Three proposed lower bounds for masses 2, 1 and 4 and charges −1, −1 and 5/4

In the 3D continuum (ħ = 1), three particles with masses 2, 1 and 4 and charges −1, −1 and 5/4 have
H = p₁²/4 + p₂²/2 + p₃²/8 + 1/r₁₂ − 5/(4r₁₃) − 5/(4r₂₃).
E is the bottom of the spectrum at zero total momentum.
Test these claims.
(a) With reduced masses 4/3 and 0.8, the cross term p₁·p₂ vanishes for s orbitals and the repulsion is positive, so E ≥ −25/24 − 5/8.
(b) With reduced masses the bare state is exp(−5r₁₃/3 − r₂₃), where ⟨r₁₂⟩ ≤ 1.794. Bazley's projection gives E ≥ −5/3 + min(1/1.794, 15/32).
(c) Particle 1 has at least −25/24, and screens particle 2's attraction from 5/4 to 1/4, so E ≥ −25/24 − 0.8·(1/4)²/2.

Final and intermediate bounds are rounded outwards (lower ones down, upper ones up) unless marked otherwise, with their coefficients rounded in the safe direction and the masses around a fixed centre up. The gap comes from the printed bounds.

1. A trial state. Any state's mean energy bounds E from above. Put r₁₂ = x + y, r₁₃ = x + z, r₂₃ = y + z, with volume r₁₂r₁₃r₂₃ dx dy dz. For the weight exp(−αx − βy − γz), let Π = αβγ. In units of 1/Π³, the overlap (the integral of 1) is 2(α + β + γ)(αβ + αγ + βγ) − 4Π, and the integral of 1/r₁₂ is 2α²β² + (α + β + γ)Π. By parts, ψ = e^(−F) has ⟨p²⟩ = ⟨∇²F⟩/2. Take ψ = exp(−5r₁₃/2 − r₂₃/2).
ψ² has (α, β, γ) = (5, 1, 6), Π = 30 and overlap 2·12·41 − 4·30 = 864. 1/r₁₂ gives 2·5² + 360 = 410, 1/r₁₃ gives 2·30² + 360 = 2160 and 1/r₂₃ gives 2·6² + 360 = 432.
Then p₁² gives (5/2)·2160 = 5400, p₂² gives (1/2)·432 = 216 and p₃² gives (5/2)·2160 + (1/2)·432 = 5616. The kinetic energy is (1/4)·5400 + (1/2)·216 + (1/8)·5616 = 2160 and the net attraction is −410 + (5/4)·2160 + (5/4)·432 = 2830.
Multiplying the exponents by λ gives ⟨H⟩ ≤ 2.5λ² − 3.2754λ. At λ ≈ 0.6551, E ≤ −3.2754²/(4·2.5) ≤ −1.072.

2. A bound that holds. Since p₃² = (p₁ + p₂)² = 0.55p₁² − 11p₂²/9 + (20/9)(0.45p₁ + p₂)², the kinetic energy is at least that of masses 1.57 and 1.44 around a fixed centre. Without 1/r₁₂ the ground state is exp(−1.9625r₁₃ − 1.8r₂₃), at −157/128 − 9/8 = −301/128, and the next level is 27/32 higher. The bare ground state has ⟨r₁₂⟩ = 3/3.925 + 3/3.6 − (3·1.9625² + 7·1.9625·1.8 + 3·1.8²)/(2·3.7625³) ≤ 1.166, so by Cauchy–Schwarz 1/r₁₂ is at least 1/1.166 times its projector. That lifts this one state and leaves the next level where it is.
E ≥ −301/128 + min(1/1.166, 27/32) = −193/128 ≥ −1.508.

3. The claims.
(a) comes to −1.666 (rounded up). That's true, as E ≥ −1.508, but the argument fails. The term (1/4)p₁·p₂ takes both signs, and a correlated state can make it negative.
(b) comes to about −1.198, which the bounds here don't decide. The argument fails. That state isn't an eigenfunction without repulsion. The term (1/4)p₁·p₂ takes both signs, and a correlated state can make it negative.
(c) comes to −1.067 (rounded down), and is false: the trial state lies at least 0.005 below it. By Newton's theorem 1/r₂₃ is the most that a spherical cloud can repel, so this is an upper bound.

Result: −1.508 ≤ E ≤ −1.072. The gap is 40.7% of the trial state's total binding, 1.072.